Size consistency of a 2-RDM bound: 4 electrons in 3 orbitals of the singlet [CH]SCl, far from a copy

A. The singlet CHClS (SMILES [CH]SCl). Bond lengths in Å: C–S 1.54; S–Cl 2.18. We keep 4 electrons in 3 atom-centred combinations of RHF/6-31G orbitals, and freeze the other 36. They are 1 = sp(C), 2 = p(S→Cl), 3 = sp(Cl→S).

B is a copy of A, with orbitals 4, 5 and 6.

H = Σ h_pq E_pq + ½ Σ (pq|rs)(E_pq E_rs − δ_qr E_ps), where E_pq = a_p†a_q + b_p†b_q, and a and b annihilate up and down electrons. Our bounds are for this finite model, defined by these rounded integrals, with h_pq = h_qp, (pq|rs) = (qp|rs) = (rs|pq) and all others zero. All energies are in millihartree.
h11 = −1362, h22 = −1416, h33 = −1363, h44 = −1362, h55 = −1416, h66 = −1363, h12 = 124, h13 = −7, h23 = −234, h45 = 124, h46 = −7, h56 = −234
(11|11) = 628, (11|22) = 290, (11|33) = 174, (22|22) = 530, (22|33) = 303, (33|33) = 572, (44|44) = 628, (44|55) = 290, (44|66) = 174, (55|55) = 530, (55|66) = 303, (66|66) = 572
(12|12) = 5, (13|13) = 1, (23|23) = 9, (45|45) = 5, (46|46) = 1, (56|56) = 9
(11|12) = 2, (11|13) = −10, (11|23) = −5, (22|12) = 8, (22|13) = −4, (22|23) = 15, (33|12) = 4, (33|13) = −5, (33|23) = 18, (44|45) = 2, (44|46) = −10, (44|56) = −5, (55|45) = 8, (55|46) = −4, (55|56) = 15, (66|45) = 4, (66|46) = −5, (66|56) = 18
(12|13) = −1, (13|23) = 1, (45|46) = −1, (46|56) = 1

A and B are so far apart that they don't interact, but we treat them as one system, with one electron removed, so N = 7. Does the error of a lower bound add over the two, and how cheaply can we bound the energy E of the lowest doublet to within 0.7, using no density matrix that covers a whole molecule? The variational 2-RDM (two-electron reduced density matrix) lower bound, or bootstrap, is a semidefinite program. Its unknowns are the one- and two-body moments (expectation values), and it minimizes ⟨H⟩ under conditions that the true state meets. The moments that it finds, the minimizer, need not be those of any state. They can be taken real, and averaged over spin rotations, the changes of orbitals' signs that leave H unchanged and a common phase of A's orbitals. For an open shell, averaging over rotations makes the program smaller but the bound weaker. We start with the sum rules ⟨N⟩ = 7, ⟨E_pq N⟩ = 7⟨E_pq⟩ and ⟨S²⟩ = ¾, and with ⟨O†O⟩ ≥ 0 for every O that removes two electrons (the P condition), adds two (Q) or moves one (G). At each step we try further conditions, going on to larger ones, up to a limit, if none gains much. We shortlist them by their results, and from that list keep the cheapest that meets the target, or else the cheapest that gains at least nine tenths as much as the best.

For orbital 1, say, α1 = a1†a1, β1 = b1†b1, α1′ = 1 − α1, n1 = E11, m1 = 2 − n1, q1 = n1 − 1, S1 is its spin, and s1 projects on single occupation. A configuration lists the number of electrons in each orbital. The upper bound comes from a trial state, here an equal mixture of the two degenerate lowest doublet eigenvectors, at −7883.15. Its main configurations, with their weights rounded down, are 211111 9.8%, 111211 9.8%, 112111 6.4%, 111112 6.4%, 202111 6.3%, 111202 6.3%. Numbers are computed in floating point unless they are called proved. Proved bounds are rounded outwards. Unproved energies and gains can be off by 1 in their last digit, as we round them so that they add up. Working uses the printed numbers, an expectation value given without working uses the unrounded moments, and a 0 may be a small number rounded.

The best way to share the electrons is A with 3 electrons and spin ½, at −3747.12, and B with 4 electrons and spin 0, at −4136.03, or the reverse. On each alone, P, Q and G leave gaps of 0.48 and 0.00, which add up to 0.48. H has no terms that link A and B, so equally good minimizers can differ in the moments that do, and a difference or violation there may cost no energy.

Step 1. P, Q and G give −7923.63, which leaves a gap of 40.48. We show a few of the moments, rounded, in units of 10⁻³. We mostly pick ones that differ a lot from the trial state's, or that a test below depends on.
moment | meaning | trial state | minimizer
s3 | sp(Cl→S) of A singly occupied | 576 | 652
s5 | p(S→Cl) of B singly occupied | 585 | 637
s6 | sp(Cl→S) of B singly occupied | 576 | 652
q1q2 | excess electrons in sp(C) of A times excess electrons in p(S→Cl) of A | −123 | −140
S1·S2 | spin correlation of sp(C) of A and p(S→Cl) of A | −138 | −215
S4·S5 | spin correlation of sp(C) of B and p(S→Cl) of B | −138 | −215
E21 | an electron from sp(C) of A to p(S→Cl) of A | −486 | −518
Against the trial state, the minimizer changes the terms of H that move no electrons by −81.5. Among the others, it saves most on moving an electron from sp(C) of A to p(S→Cl) of A (−8.6), then an electron from sp(C) of B to p(S→Cl) of B (−8.6).

From the trial state to the minimizer, A's mean number of electrons goes 3.5000 → 3.5000, its variance 0.2500 → 0.0984 and its squared spin 0.3750 → 0.3522. A's energy changes by −20.24, and B's by −20.24.

At each step we separately build a bound on each molecule's own energy, and may reserve a numbered test for one of them, even if other kinds of test promise more. To find the other numbered tests, we scan thousands of simple inequalities at the minimizer, and pick a few that it breaks, favouring short ones with a large estimated gain.

(1) X = q4 + q5 + q6, the electrons in molecule B less 3, takes integer values, so X² ≥ X.
⟨X⟩ = ⟨q4 + q5 + q6⟩ = 268 + 25 + 207 = 500
⟨X²⟩ = ⟨3 − s4 − s5 − s6 + 2 q4q5 + 2 q4q6 + 2 q5q6⟩ = 3000 − 681 − 637 − 652 + 2(−140) + 2(49) + 2(−249) = 350
⟨½X(X − 1)⟩ = ½(350) − ½(500) = −75, which is impossible. The trial state gives 0.

(2) An odd number of electrons in molecule A leaves a net spin. With Y = q1 + q2 + q3 and T = S1 + S2 + S3, Y + 2Tz is odd, so its square is at least 1, and averaging over rotations gives 3Y² + 4T² ≥ 3.
⟨Y²⟩ = ⟨3 − s1 − s2 − s3 + 2 q1q2 + 2 q1q3 + 2 q2q3⟩ = 3000 − 681 − 637 − 652 + 2(−140) + 2(49) + 2(−249) = 350
⟨T²⟩ = ⟨¾ s1 + ¾ s2 + ¾ s3 + 2 S1·S2 + 2 S1·S3 + 2 S2·S3⟩ = ¾(681) + ¾(637) + ¾(652) + 2(−215) + 2(−6) + 2(−342) = 351.5
⟨3Y² + 4T² − 3⟩ = 3(350) + 4(351.5) − 3000 = −544, which is impossible. The trial state gives 0.

(3) Let F be the part of H on molecule A.
Diagonalizing it for each number of electrons and spin that can occur there, and rounding down to eighths, shows that F is at least: (0, 0) 0, (1, ½) −1653, (2, 0) −2917.875, (2, 1) −2797.25, (3, ½) −3747.125, (3, 3/2) −3389, (4, 0) −4136.125, (4, 1) −3923.75, (5, ½) −4011.125, (6, 0) −3514.
With X = n1 + n2 + n3 − 3, it follows that F ≥ L = −3747.125 − 389 X. This is a subsystem constraint.
As plain numbers, the minimizer has ⟨F⟩ = −3961.82 and ⟨X⟩ = 0.5, so ⟨F − L⟩ = −3961.82 + 3747.125 + 389(0.5) = −20.195, which is impossible. The trial state gives 0.05.

Erdahl's T1 condition is ⟨O†O + OO†⟩ ≥ 0 for any sum O of products of three annihilators. The three-body terms cancel. T2 is like T1, but for products of a creator followed by two annihilators. Braces limit O to some orbitals. Three sets in braces give the orbitals for each of O's three factors. Doublet or quartet limits O to that spin.
A condition's cost is its number of Lagrange multipliers: one for an equation or inequality, and r(r + 1)/2 for each spin block with r rows, which makes 2034 for P, Q and G. Its least eigenvalue is that of its matrix at the current minimizer, in the moments' units, with a row for each distinct product of operators. Its gain is the rise in the bound when we add it and solve again.
We usually include T1 or T2 on one whole molecule, drawn at random. To search for good orbitals for another condition, we estimate the gains of many choices, solve with up to three of the most promising, and list the best. Other candidates may just take the orbitals of a numbered test. In all we solve with 17 conditions, and list 10.
condition | cost | least eigenvalue | gain
(3) alone | 1 | – | 20.13
(1) alone | 1 | – | 26.53
(2) alone | 1 | – | 8.33
(1) for every choice of orbitals | 20 | – | 26.53
T1 on {1,2,3} | 37 | −35 | 27.40
quartet T1 on {1,2,3,4,5} | 55 | −23 | 8.33
quartet T2 on {1,2,3,5,6}†{4,6}{5,6} | 120 | −18 | 1.88
T1 on {1,2,3,5} | 220 | −35 | 27.40
T1 on {1,2,3,4} | 220 | −35 | 27.40
T2 on {4,5,6}†{1,2,3}{1,2,3} | 423 | −28 | 2.98
We keep (1) alone, and the gap falls to 13.95.

Step 2.
moment | meaning | trial state | minimizer
S1·S2 | spin correlation of sp(C) of A and p(S→Cl) of A | −138 | −164
S1·S5 | spin correlation of sp(C) of A and p(S→Cl) of B | 0 | 9
S2·S4 | spin correlation of p(S→Cl) of A and sp(C) of B | 0 | 9
S4·S5 | spin correlation of sp(C) of B and p(S→Cl) of B | −138 | −164
E21 | an electron from sp(C) of A to p(S→Cl) of A | −486 | −494

A's mean number of electrons goes 3.5000 → 3.5000, its variance 0.2500 → 0.2500 and its squared spin 0.3750 → 0.3426. A's energy changes by −6.976, and B's by −6.976.

(4) Let T = S1 + S2 + S3, the spin of molecule A, and R = S − T. They must couple to spin ½, so T·S = ½(S² + T² − R²) is 0 if T² = 0, and otherwise has these ranges: T² = ¾, −¼ to ¾; T² = 2, −½ to 1; T² = 15/4, −¾ to 5/4. So T² − T·S ≥ 0.
⟨T·R⟩ = ⟨S1·S4 + S1·S5 + S1·S6 + S2·S4 + S2·S5 + S2·S6 + S3·S4 + S3·S5 + S3·S6⟩ = 2 + 9 + 3 + 9 + (−2) + 2 + 3 + 2 + 4 = 32
With T·S = T² + T·R, ⟨T² − T·S⟩ = ⟨−T·R⟩ = −32, which is impossible. The trial state gives 0.

(5) An odd number of electrons in molecule B leaves a net spin. With Y = q4 + q5 + q6 and T = S4 + S5 + S6, Y + 2Tz is odd, so 3Y² + 4T² ≥ 3.
⟨Y²⟩ = ⟨3 − s4 − s5 − s6 + 2 q4q5 + 2 q4q6 + 2 q5q6⟩ = 3000 − 662 − 620 − 603 + 2(−115) + 2(69) + 2(−262) = 499
⟨T²⟩ = ⟨¾ s4 + ¾ s5 + ¾ s6 + 2 S4·S5 + 2 S4·S6 + 2 S5·S6⟩ = ¾(662) + ¾(620) + ¾(603) + 2(−164) + 2(−16) + 2(−356) ≈ 342
⟨3Y² + 4T² − 3⟩ = 3(499) + 4(342) − 3000 = −135, which is impossible. The trial state gives 0.

(6) This tests the amplitude for moving an electron from sp(C) of A to sp(Cl→S) of A with the T2 operators u = b1†a2a3 and v = b1†a1a2, writing (u,v) for ⟨u†v + vu†⟩.
(u,u) = ⟨β1′α2α3 + β1α2′α3′⟩ = ⟨¼ − ¼ q1q2 − ¼ q1q3 + ¼ q2q3 + ⅓ S1·S2 + ⅓ S1·S3 + ⅓ S2·S3⟩ = 250 − ¼(−115) − ¼(69) + ¼(−262) + ⅓(−164) + ⅓(−16) + ⅓(−356) ≈ 17.3
(v,v) = ⟨α1β1′α2 + α1′β1α2′⟩ = ⟨½ s1 + ⅔ S1·S2⟩ = ½(662) + ⅔(−164) ≈ 222
(u,v) = ⟨a3†a1β1 − a3†a1α2⟩ = ⟨⅓ E31 − ½ E31m1 − ⅙ E31q2 + ⅙ E21E32⟩ = ⅓(247) − ½(81) − ⅙(163) + ⅙(−537) ≈ −75
For O = 3u + v, (O,O) = 9(17.3) + 222 + 6(−75) ≈ −72, which is impossible. The trial state gives 19.5.

T2′ extends T2 by letting each of its two squares add its own single annihilators, on any of the same orbitals, to O.
We solve with 17 conditions, and list 12.
condition | cost | least eigenvalue | gain
(5) alone | 1 | – | 1.49
(6) with any coefficients | 3 | −7.3 | 1.13
(4) for every choice of orbitals | 10 | – | 4.08
T2 on {1}†{2}{1,3} | 13 | −7.3 | 1.13
(5) for every choice of orbitals | 20 | – | 4.08
T1 on {1,2,3} | 37 | −16 | 5.26
T1 on {4,5,6} | 37 | −16 | 5.26
T2 on {4,5,6}†{4}{5,6} | 99 | −15 | 2.14
quartet T2 on {4,5,6}†{1,5,6}{4,5,6} | 171 | −15 | 2.52
quartet T1 | 210 | −5.7 | 4.26
T2 on {4,5,6} | 423 | −17 | 4.99
T2′ on {4,5,6}†{4,5}{4,6} | 423 | −20 | 5.29
We keep T1 on {1,2,3}, and the gap falls to 8.69.

Step 3. The unit is now 10⁻⁴.
moment | meaning | trial state | minimizer
s4 | sp(C) of B singly occupied | 6470 | 7180
S4·S6 | spin correlation of sp(C) of B and sp(Cl→S) of B | −184 | 12
S5·S6 | spin correlation of p(S→Cl) of B and sp(Cl→S) of B | −3341 | −3814
E21 | an electron from sp(C) of A to p(S→Cl) of A | −4859 | −5155
E31 | an electron from sp(C) of A to sp(Cl→S) of A | 2353 | 2828

A's mean number of electrons goes 3.5000 → 3.6087, its variance 0.2500 → 0.2382 and its squared spin 0.3750 → 0.2934. A's energy changes by −43.28, and B's by +34.59.

(7) This tests the amplitude for moving an electron from sp(C) of B to sp(Cl→S) of B with the T1 operators u = a4b4a5, v = a4a5b6 and w = a4b5a6.
(u,u) = ⟨α4β4α5 + α4′β4′α5′⟩ = ⟨½ − ½ s4 + ½ q4q5⟩ = 925
(v,v) = ⟨α4α5β6 + α4′α5′β6′⟩ = ⟨¼ + ¼ q4q5 + ¼ q4q6 + ¼ q5q6 + ⅓ S4·S5 − ⅓ S4·S6 − ⅓ S5·S6⟩ = 2432
(w,w) = ⟨α4β5α6 + α4′β5′α6′⟩ = ⟨¼ + ¼ q4q5 + ¼ q4q6 + ¼ q5q6 − ⅓ S4·S5 + ⅓ S4·S6 − ⅓ S5·S6⟩ = 3516
(u,v) = ⟨b6†b4 − b6†b4α4 − b6†b4α5⟩ = ⟨−⅓ E64 + ½ E64m4 − ⅓ E64q5 − ⅙ E54E65⟩ = 26
(u,w) = ⟨a6†b5†b4a5⟩ = ⟨⅙ E64 + ⅙ E64q5 + ⅓ E54E65⟩ = −1041
(v,w) = ⟨−a5†b6†b5a6⟩ = ⟨⅔ S5·S6⟩ = −2543
For O = u + v + w, (O,O) = 925 + 2432 + 3516 + 2(26) + 2(−1041) + 2(−2543) = −243, which is impossible. The trial state gives 53. Mixing in 243/296 ≈ 82% of the trial state would repair it, so alone it can close at most that much of the gap.

The Brillouin conditions are ⟨[H, E_pq]⟩ = 0, which holds in any eigenstate.
We solve with 10 conditions, and list 8.
condition | cost | least eigenvalue | gain
(7) alone | 1 | – | 1.98
T1 on {4}{5}{4,5,6} | 11 | −102 | 2.99
Brillouin conditions | 15 | – | 0.00
T1 on {4,5,6} | 37 | −123 | 6.57
T2 on {4,5}†{4,5}{5,6} | 126 | −116 | 2.59
quartet T2 on {4,5,6}†{3,5,6}{4,5,6} | 171 | −201 | 3.69
quartet T1 | 210 | −102 | 2.52
T2′ on {4,5}†{4,5,6}{4,5,6} | 321 | −207 | 6.49
The last addition has raised the gain of T1 on {4,5,6} from 5.26 to 6.57. We keep T1 on {4,5,6}, and the gap falls to 2.12.

Step 4.
moment | meaning | trial state | minimizer
S1·S3 | spin correlation of sp(C) of A and sp(Cl→S) of A | −184 | −144
S1·S4 | spin correlation of sp(C) of A and sp(C) of B | 0 | 47
S2·S3 | spin correlation of p(S→Cl) of A and sp(Cl→S) of A | −3341 | −3398
E32² | a pair from p(S→Cl) of A to sp(Cl→S) of A | 2630 | 2584
E31q2 | an electron from sp(C) of A to sp(Cl→S) of A, times excess electrons in p(S→Cl) of A | 1683 | 1603
Against the trial state, the minimizer changes the terms of H that move no electrons by −3.51. Among the others, it saves most on moving a pair from p(S→Cl) of A to sp(Cl→S) of A (−0.04), then a pair from p(S→Cl) of B to sp(Cl→S) of B (−0.04), then an electron from sp(C) of A to p(S→Cl) of A (−0.04).

A's mean number of electrons goes 3.5000 → 3.5000, its variance 0.2500 → 0.2534 and its squared spin 0.3750 → 0.3724. A's energy changes by −1.06, and B's by −1.06.

(8) This tests the amplitude for moving two electrons from p(S→Cl) of A to sp(C) of A and sp(Cl→S) of A with the T2 operators u = b1†a2a3, v = b2†a1a3, w = b3†a2a3 and x = b3†a1a2.
(u,u) = ⟨β1′α2α3 + β1α2′α3′⟩ = ⟨¼ − ¼ q1q2 − ¼ q1q3 + ¼ q2q3 + ⅓ S1·S2 + ⅓ S1·S3 + ⅓ S2·S3⟩ = 267
(v,v) = ⟨α1β2′α3 + α1′β2α3′⟩ = ⟨¼ − ¼ q1q2 + ¼ q1q3 − ¼ q2q3 + ⅓ S1·S2 + ⅓ S1·S3 + ⅓ S2·S3⟩ = 2054
(w,w) = ⟨α2α3β3′ + α2′α3′β3⟩ = ⟨½ s3 + ⅔ S2·S3⟩ = 631
(x,x) = ⟨α1α2β3′ + α1′α2′β3⟩ = ⟨¼ + ¼ q1q2 − ¼ q1q3 − ¼ q2q3 + ⅓ S1·S2 + ⅓ S1·S3 + ⅓ S2·S3⟩ = 1067
(u,v) = ⟨−a2†b2†b1a1⟩ = ⟨−½ E21²⟩ = −410
(u,w) = ⟨b3†b1 − b3†b1α2 − b3†b1α3⟩ = ⟨⅙ E31 − ½ E31n3 − ⅓ E31q2 − ⅙ E21E32⟩ = −63
(u,x) = ⟨a3†b3†b1a1⟩ = ⟨½ E31²⟩ = 45
(v,w) = ⟨−a1†b3†b2a2⟩ = ⟨−½ E12E32⟩ = 1019
(v,x) = ⟨−a3†b3†b2a2⟩ = ⟨−½ E32²⟩ = −1292
(w,x) = ⟨−a3†a1α2 + a3†a1β3⟩ = ⟨−⅙ E31 + ½ E31n3 − ⅙ E31q2 + ⅙ E21E32⟩ = −738
For O = 6u + 5v − 4w + 3x, (O,O) = 36(267) + 25(2054) + 16(631) + 9(1067) + 60(−410) − 48(−63) + 36(45) − 40(1019) + 30(−1292) − 24(−738) = −1103, which is impossible. The trial state gives 630. So alone it can close at most 1103/1733 ≈ 64% of the gap.

We can ask that a few orbitals have a positive reduced density matrix, with only the electron numbers and spins that the other orbitals can complete. Its higher moments are new unknowns, shared with any other condition on those orbitals. A triangle inequality says that the probabilities of an occupation pattern on three spin orbitals and of its opposite have a nonnegative sum. A density matrix has a row for each allowed state. Higher moments are chosen to make the least eigenvalue as large as possible, even where kept conditions share them.
We solve with 26 conditions, and list 12. From a long list like this one we also drop some at random, but never the best of all.
condition | cost | least eigenvalue | gain
(8) alone | 1 | – | 0.09
quartet T1 on {1,2,3,4,5} | 55 | 0 | 0.00
T2′ on {4}†{4,5}{4,6} | 97 | −2.6 | 0.00
quartet T2 on {1,2,3}†{1,3,5}{2,3,5} | 171 | −20 | 0.32
quartet T1 | 210 | 0 | 0.00
T2 on {1,2,3} | 423 | −27 | 0.48
all triangle inequalities | 440 | 0 | 0.00
quartet T2 on {3,4,5,6}†{2,4,5,6}{3,4,5,6} | 820 | −20 | 0.32
density matrix of {1,2,4,5} | 846 | −0.07 | 0.13
T1 on {1,3,4,5,6} | 875 | −0.57 | 0.00
density matrices of {1,2,4,5} and {1,2,4,6} | 1692 | −0.07 | 0.13
quartet T2 on {3,4,5,6}†{1,3,4,5,6}{2,3,4,5,6} | 1830 | −20 | 0.32
The last addition has cut the gain of quartet T1 from 2.52 to 0.00. We keep T2 on {1,2,3}, and the gap falls to 1.64.

Step 5.
moment | meaning | trial state | minimizer
q4 | excess electrons in sp(C) of B | 2889 | 2605
S4·S6 | spin correlation of sp(C) of B and sp(Cl→S) of B | −184 | −31
S5·S6 | spin correlation of p(S→Cl) of B and sp(Cl→S) of B | −3341 | −3462
E21 | an electron from sp(C) of A to p(S→Cl) of A | −4859 | −4996
E64n6 | an electron from sp(C) of B to sp(Cl→S) of B, times electrons in sp(Cl→S) of B | 1545 | 1366

A's mean number of electrons goes 3.5000 → 3.5450, its variance 0.2500 → 0.2480 and its squared spin 0.3750 → 0.3413. A's energy changes by −18.09, and B's by +16.45.

(9) This tests the amplitude for moving an electron from sp(C) of B to sp(Cl→S) of B with the T2 operators u = b5†a4a5, v = b6†a4a6, w = b4†a4a6 and x = b5†a5a6.
(u,u) = ⟨α4α5β5′ + α4′α5′β5⟩ = ⟨½ s5 + ⅔ S4·S5⟩ = 2030
(v,v) = ⟨α4α6β6′ + α4′α6′β6⟩ = ⟨½ s6 + ⅔ S4·S6⟩ = 2910
(w,w) = ⟨α4β4′α6 + α4′β4α6′⟩ = ⟨½ s4 + ⅔ S4·S6⟩ = 3338
(x,x) = ⟨α5β5′α6 + α5′β5α6′⟩ = ⟨½ s5 + ⅔ S5·S6⟩ = 661
(u,v) = ⟨−a5†b6†b5a6⟩ = ⟨⅔ S5·S6⟩ = −2308
(u,w) = ⟨−a6†b5†b4a5⟩ = ⟨−⅙ E64 − ⅙ E64q5 − ⅓ E54E65⟩ = 1021
(u,x) = ⟨−a6†a4α5 + a6†a4β5⟩ = ⟨⅙ E64 + ⅙ E64q5 + ⅓ E54E65⟩ = −1021
(v,w) = ⟨b6†b4 − b6†b4α4 − b6†b4α6⟩ = ⟨−½ E64n6 + ½ E64m4⟩ = −233
(v,x) = ⟨−a5†b6†b5a4⟩ = ⟨−⅙ E64 − ⅙ E64q5 − ⅓ E54E65⟩ = 1021
(w,x) = ⟨−a4†b5†b4a5⟩ = ⟨⅔ S4·S5⟩ = −938
For O = 19u + 15v − 5w − x, (O,O) = 361(2030) + 225(2910) + 25(3338) + 661 + 570(−2308) − 190(1021) − 38(−1021) − 150(−233) − 30(1021) + 10(−938) = −4121, which is impossible. The trial state gives 5308.

condition | cost | least eigenvalue | gain
(9) with any coefficients | 10 | −6.5 | 0.12
Brillouin conditions | 15 | – | 0.00
(9) for every choice of orbitals | 120 | – | 0.12
quartet T1 | 210 | 0 | 0.00
quartet T2 on {4,5,6}†{1,3,4,5,6}{2,3,4,5,6} | 1035 | −19 | 0.29
We keep quartet T2 on {4,5,6}†{1,3,4,5,6}{2,3,4,5,6}, and the gap falls to 1.35.

Step 6.
moment | meaning | trial state | minimizer
q2q5 | excess electrons in p(S→Cl) of A times excess electrons in p(S→Cl) of B | −3 | 28
S4·S5 | spin correlation of sp(C) of B and p(S→Cl) of B | −1379 | −1423
S4·S6 | spin correlation of sp(C) of B and sp(Cl→S) of B | −184 | −145
E21 | an electron from sp(C) of A to p(S→Cl) of A | −4859 | −4876
E54 | an electron from sp(C) of B to p(S→Cl) of B | −4859 | −4875

A's mean number of electrons goes 3.5000 → 3.5004, its variance 0.2500 → 0.2500 and its squared spin 0.3750 → 0.3747. A's energy changes by −0.76, and B's by −0.59.

condition | cost | least eigenvalue | gain
quartet T1 | 210 | 0 | 0.00
T2′ on {4,5,6} | 606 | −25 | 0.66
We keep T2′ on {4,5,6}, and the gap falls to 0.69.

In place of our additions, the density matrices of {1,2,3} and {4,5,6} would treat each molecule exactly, cost 208 and leave 0.00. Since H conserves A's number of electrons, we could also fix it with further sum rules, and take the least of the bounds for all possible numbers. For those nearest the trial state's, P, Q and G alone then give −6928.81 for 2, −7884.46 for 3, −7884.46 for 4 and −6928.81 for 5.

Our six additions cost 2139, and meet the target. Leaving out each addition in turn would lose 0.50, 0.76, 0.05, 0.45, 0.00 and 0.66. So quartet T2 on {4,5,6}†{1,3,4,5,6}{2,3,4,5,6}, the costliest that the target can spare, could now be dropped, which would save 1035 and leave a gap of 0.69. For comparison, P, Q and G would leave 2.12 with all of T1 at a cost of 2695, or 25.92 with all of T2′ at a cost of 30201.

For the member of the multiplet with Sz = S, which S₊ annihilates, instead of the average over rotations, P, Q and G alone would cost 5772 and leave an energy gap of 22.28.

For the conditions that we kept, the Lagrange multipliers write H as a constant plus terms with nonnegative expectation values (a sum-of-squares certificate, too long to print). Rounding them and the trial state, checking in exact arithmetic and rounding the result outwards proves −7883.85 ≤ E ≤ −7883.15.
Evaluating the certificate in the trial state shows where the remaining gap is, rounded so as to add up: 0.09 in Q, 0.33 in G, 0.06 in T1 on {1,2,3}, 0.01 in T1 on {4,5,6}, 0.14 in T2 on {1,2,3} and 0.06 in T2′ on {4,5,6}. The other conditions have under 0.01 each.